The hyperfine ground state of an organic radical with 17 nuclei

A spin 1/2, S₁, has H = Σ A S₁·I (model values, MHz) with 1 × ¹⁴N (I = 1, A = 60), 4 × ¹H (I = 1/2, A = 50), 2 × ²H (I = 1, A = 30), 1 × ¹⁹F (I = 1/2, A = 3), 2 × ²H (I = 1, A = −2), 3 × ²H (I = 1, A = −12) and 4 × ¹⁹F (I = 1/2, A = −40). Bound the lowest energy E₀.

Bounds are rounded outwards (lower ones down, upper ones up), term by term in the sums for δ. Errors come from the printed bounds.

E₀ is at least the sum of the minima of H's parts, and for spins a ≤ b a dot product lies between −a(b+1) and ab. Nucleus by nucleus, E₀ ≥ −60×(1/2)×(1 + 1) − 4×50×(1/2)×(1/2 + 1) − 2×30×(1/2)×(1 + 1) − 3×(1/2)×(1/2 + 1) − 2×2×(1/2)×1 − 3×12×(1/2)×1 − 4×40×(1/2)×(1/2) = −332.25.

Call the groups' total spins S₂ to S₈. A star of bonds has no sign problem, so by Perron–Frobenius the ground state has each at its largest size, K = 1 for S₂, 4×1/2 = 2 for S₃, 2×1 = 2 for S₄, 1/2 for S₅, 2×1 = 2 for S₆, 3×1 = 3 for S₇ and 4×1/2 = 2 for S₈. Lieb–Mattis gives its total spin, S = |1 + 2 + 2 + 1/2 − 2 − 3 − 2 − 1/2| = 2. The collinear state gives E₀ ≤ −(1/2)×(60×1 + 50×2 + 30×2 + 3×1/2 + 2×2 + 12×3 + 40×2) = −170.75, and group by group E₀ ≥ −60×(1/2)×(1 + 1) − 50×(1/2)×(2 + 1) − 30×(1/2)×(2 + 1) − 3×(1/2)×(1/2 + 1) − 2×(1/2)×2 − 12×(1/2)×3 − 40×(1/2)×2 = −242.25.

Slice the couplings into nested layers, each with one coupling to a sum of spins S(…):
  10 S₁·S₂ ≥ −10×(1/2)×(1 + 1) = −10
  20 S₁·S(2,3) ≥ −20×(1/2)×(3 + 1) = −40
  27 S₁·S(2,3,4) ≥ −27×(1/2)×(5 + 1) = −81
  3 S₁·S(2,3,4,5) ≥ −3×(1/2)×(11/2 + 1) = −9.75
  −2 S₁·S₆ ≥ −2×(1/2)×2 = −2
  −12 S₁·S₇ ≥ −12×(1/2)×3 = −18
  −40 S₁·S₈ ≥ −40×(1/2)×2 = −40
So E₀ ≥ −200.75.

The negative couplings give at least −60, and the positive ones can be treated better. For spin 1/2 and A > 0 the ground state has every group up and the central spin down, mixed with single flip-flops. Its energy is −ΣAK/2 − δ, where the secular equation reads δ = Σ A²K/(2ΣAK + 2δ − A). Here 2ΣAK = 443 and A²K = 60²×1 = 3600, 50²×2 = 5000, 30²×2 = 1800, 3²×1/2 = 4.5. The right side falls with δ, so upper and lower bounds alternate, starting from half the largest A:
  δ ≤ 30 gives δ ≥ 3600/443 + 5000/453 + 1800/473 + 4.5/500 ≥ 8.12 + 11.03 + 3.8 + 0.009 = 22.959
  δ ≥ 22.959 gives δ ≤ 3600/428.918 + 5000/438.918 + 1800/458.918 + 4.5/485.918 ≤ 8.4 + 11.4 + 3.93 + 0.01 = 23.74
  δ ≤ 23.74 gives δ ≥ 3600/430.48 + 5000/440.48 + 1800/460.48 + 4.5/487.48 ≥ 8.362 + 11.351 + 3.908 + 0.009 = 23.63
  δ ≥ 23.63 gives δ ≤ 3600/430.26 + 5000/440.26 + 1800/460.26 + 4.5/487.26 ≤ 8.368 + 11.357 + 3.911 + 0.01 = 23.646
So E₀ ≥ −60 − (443/4 + 23.646) = −194.396.

From above, couple spins of sizes a and b to c (a ⊗ b → c), step by step. In a coupled state Sᵢ acts as gᵢS(X) (projection theorem), with g = 1 at first. Joining X to Y adds the energy G times the product S(X)·S(Y), where G = Σ A gᵢgⱼ over the bonds between them:
  Align S(1,8) to 5/2: g = 1/5 for spin 1/2 and 4/5 for spin 2, inner bonds −40×1 = −40.
  Align S(2,3,4) to 5: g = 1/5 for spin 1 and 2/5 for spin 2.
  S(1,8) with S(2,3,4), 5/2 ⊗ 5 → 5/2: product (8.75 − 8.75 − 30)/2 = −15, G = 60×(1/5)×(1/5) + 50×(1/5)×(2/5) + 30×(1/5)×(2/5) = 8.8, energy −132; g scales by (8.75 − 15)/8.75 = −5/7 and 12/7.
  S(1,2,3,4,8) with S₇, 5/2 ⊗ 3 → 1/2: product (0.75 − 8.75 − 12)/2 = −10, G = −12×(−1/7) = 12/7, energy −120/7; g scales by (8.75 − 10)/0.75 = −5/3 and 8/3.
  S(1,2,3,4,7,8) with S₆, 1/2 ⊗ 2 → 5/2: product (8.75 − 0.75 − 6)/2 = 1, G = −2×(5/21) = −10/21, energy −10/21; g scales by (0.75 + 1)/8.75 = 1/5 and 4/5.
  S(1,2,3,4,6,7,8) with S₅, 5/2 ⊗ 1/2 → 2: product (6 − 8.75 − 0.75)/2 = −1.75, G = 3×(1/21) = 1/7, energy −0.25.
So E₀ ≤ −40 − 132 − 120/7 − 10/21 − 0.25 = −15949/84, with S = 2.

Diagonalizing 4888 states certifies −192.43 ≤ E₀ ≤ −192.42 MHz. Measured from the upper end, and relative to the 21.67 that it gains below the collinear state, the errors are 645% for nuclei, 230% for groups, 38% for layers, 9.1% for δ and 12% for the coupled state. At total Sᶻ = 2, ⟨Sᶻ⟩ ≈ 0.254 for S₁, −0.549 for S₂, −1.111 for S₃, −1.141 for S₄, −0.321 for S₅, 1.818 for S₆, 1.936 for S₇ and 1.114 for S₈.